Weighted clusters for the spin-1/2 ring-exchange model on the square-kagome lattice, J = (1, 0.8), K = −0.2

Spins 1/2 sit on the infinite square-kagome lattice (corner-sharing triangles around squares and octagons). Its 2D cell has six sites (A1, A2, B1 to B4), and B2(0,1) is B2 shifted by (0,1) cells. Each cell's twelve bonds form two symmetry classes:
class 1, J₁ = 1: A1–B1, A1–B2(0,1), A1–B3, A1–B4(0,1), A2–B1(−1,0), A2–B2(−1,0), A2–B3, A2–B4 (making a connected net)
class 2, J₂ = 0.8: B1–B2, B1–B3, B2–B4, B3–B4 (making squares)
H = Σ J Sᵢ·Sⱼ + K Σ R counts each bond once, with K = −0.2 and ħ = 1. Each cell has a term R on the ring B1–B2–B4–B3. It is the cyclic permutation of the four spins plus its inverse. Bound the ground-state energy per site, e.

Bounds are rounded outwards (lower ones down, upper ones up). Gaps and percentages come from the printed numbers.

Let c₁, c₂ be the means of ⟨S·S⟩ over each class and r that of ⟨R⟩ over the rings. Then e = (4/3)c₁ + (8/15)c₂ − (1/30)r. One bond has S·S = −3/4, 1/4 at total spin 0, 1, with levels −0.75, 0.25 in class 1; −0.6, 0.2 in class 2. R lies between −2 and 2. Term by term, e ≥ −(4/3) × 0.75 − (2/3) × 0.6 − (1/6) × 0.4 > −1.4667.

Any state bounds e from above. These repeat a unit along the given cell vectors, perhaps with commuting or disjoint gates on top, so that interval arithmetic can evaluate them on the infinite lattice.
optimized unit | repeated by | e ≤
six unentangled spins | (1,0) (0,1) | −0.2666
two 12-site clusters | (2,0) (0,2) | −0.3840
one 12-site cluster joined by two 4-site gates | (1,1) (1,−1) | −0.4430

For Anderson's cluster bound, spread one cell's total couplings, 8 for c₁, 3.2 for c₂ and −0.2 for r, over the matching terms in a cluster, to make an operator W. Averaged over its symmetry copies, ⟨W⟩ = 6e in the ground state, so e ≥ λ/6 for its lowest eigenvalue λ. The weights can be tuned, and other terms added with weights that cancel over equivalent places, since neither changes that average. These are six of 44 clusters tried with tuned weights, each the best trade-off of bound and simplicity in its size range, except II, picked as a weaker contrast:
I, a triangle with four of its six neighbours: A1, B1, B3, B2, B4, B2(0,1), B4(0,1)
II, a class-2 square with its four neighbours: B1, B2, B4, B3, A1, A2, A1(0,−1), A2(1,0)
III, a triangle with its six neighbours: A1, B1, B3, B2, B4, A2, A2(1,0), B2(0,1), B4(0,1)
IV, a triangle with its six neighbours and one further site: A1, B1, B3, B2, B4, A1(0,−1), A2, A2(1,0), B2(0,1), B4(0,1)
V, B1 with its four neighbours and seven further sites: B1, B2, B3, B4, A1, A2(1,0), A2, A1(0,−1), B2(0,1), B3(1,0), B4(1,0), B4(0,1)
VI, a class-2 square with its four neighbours and eight further sites: B1, B2, B4, B3, A1, A2, A1(0,−1), A2(1,0), B1(−1,0), B1(0,−1), B2(−1,0), B2(0,1), B3(1,0), B3(0,−1), B4(1,0), B4(0,1)

The table has certified lower bounds on e, with the number of free weights in brackets. The gap is from a row's best bound to the best trial state's energy, relative to 0.4347, that state's depth below the infinite-temperature energy −1/120.
cluster | sites | bonds by class | equal weights | tuned weights | added pair terms | added four-site terms | gap | seconds
I | 7 | 4+5 | −0.6199 | −0.5094 (4) | none free | −0.4977 (8) | 13% | <0.1
II | 8 | 8+4 | −0.5633 | none free | none free | none free | 28% | <0.1
III | 9 | 8+5 | −0.5356 | −0.4902 (6) | −0.4899 (8) | −0.4863 (35) | 10% | 0.5
IV | 10 | 10+5 | −0.5407 | −0.4863 (7) | −0.4832 (12) | −0.4806 (91) | 8.6% | 2
V | 12 | 12+6 | −0.5257 | −0.4823 (7) | −0.4815 (20) | not run | 8.9% | 0.5
VI | 16 | 16+8 | −0.5073 | −0.4805 (2) | none free | not run | 8.6% | 15
On VI, tuned weights close 42% of the gap from −0.5073 and added pair terms none. The 7 sites of I beat the 8 of II by 0.0656.

Number the sites of V from 1 to 12. Each row's terms share its weight evenly.
for | terms | equal weight | mean in a ground state of that W | tuned weight
c₁ | 1–5, 1–6 | 4/3 | −0.448 | 2.25
c₁ | 2–6, 3–5 | 4/3 | −0.448 | 2.01
c₁ | 2–8, 3–7 | 4/3 | −0.448 | 0.96
c₁ | 4–7, 4–8 | 4/3 | −0.448 | 0.97
c₁ | 5–9, 6–10 | 4/3 | 0.000 | 0.91
c₁ | 5–12, 6–11 | 4/3 | 0.000 | 0.9
c₂ | 1–2, 1–3 | 16/15 | 0.159 | 1.91
c₂ | 2–4, 3–4 | 16/15 | 0.159 | 0.94
c₂ | 9–12, 10–11 | 16/15 | −0.750 | 0.35
r | 1–2–4–3 | −0.2 | 1.536 | −0.2
Equal weights let c₁ be −0.448 on 4–7 but 0.000 on the equivalent 5–12. Tuning gives these two terms the weights 0.49 and 0.45, and both means become −0.259 in a mixture of the tuned W's lowest states. For total Sᶻ = 0, 1, 2, 3, 4, W's lowest levels are −2.8940, −2.8939, −2.8939, −2.4307, −1.5823, and no other sector goes below the least of them. With these rounded weights, interval Cholesky factorization proves W ≥ −2.8941, so e ≥ −0.4824. The table's −0.4823 comes from a separate certificate, with the weights tuned to seven decimals.

That optimum still tells apart operators that the lattice makes equivalent. Added terms equalize the set below, the best of up to four tried, using two of the 13 further free weights.
added terms | mean beforehand | weight
S·S on 5–6 | 0.041 | 0.046
S·S on 5–7, 6–8 | 0.098 | 0.01
S·S on 7–8 | −0.102 | −0.056
The ten earlier weights are now 2.156, 1.992, 1.164, 0.936, 0.876, 0.876, 1.914, 0.968, 0.318, −0.2. With this rounding, W ≥ −2.8896, so e ≥ −0.4816, a gain of 0.0008. The table's −0.4815 comes from a separate certificate, with all 20 free weights tuned to seven decimals.

The best lower bound is the table's entry for VI with tuned weights, whose certificate isn't printed. So −0.4805 ≤ e ≤ −0.4430, which is 0.1764 to 0.2139 below the unentangled state's −0.2666. Diagonalizing 18 sites with periods (1,1) (1,−2) gives an uncertified −0.4538.
uncertified mean | optimum of cluster VI | best trial state | difference × coefficient in e
c₁ | −0.2548 | −0.2283 | 0.0353
c₂ | −0.1653 | −0.1624 | 0.0015
r | 1.5752 | 1.5621 | 0.0004
The last column adds up to 0.0372, which differs from cluster VI's gap of 0.0375 owing to rounding.

Retuning cluster V, without added terms, at other values of K gives these bounds, beside its uncertified means:
K | e ≥ | c₁ | c₂ | r
−0.8 | −0.6532 | −0.26 | −0.13 | 1.80
−0.6 | −0.5940 | −0.26 | −0.14 | 1.75
−0.4 | −0.5368 | −0.26 | −0.15 | 1.68
0 | −0.4344 | −0.25 | −0.18 | −0.78
0.2 | −0.4852 | −0.25 | −0.19 | −1.63
0.6 | −0.6042 | −0.21 | −0.24 | −1.92
Used as a trial state at another K, the original ground state has energy e + ((1/6)r)(K + 0.2), which can't be below that row's bound. Since e ≤ −0.4430, K = 0 gives r ≥ (−0.4344 + 0.4430)/(1/30) ≥ 0.258.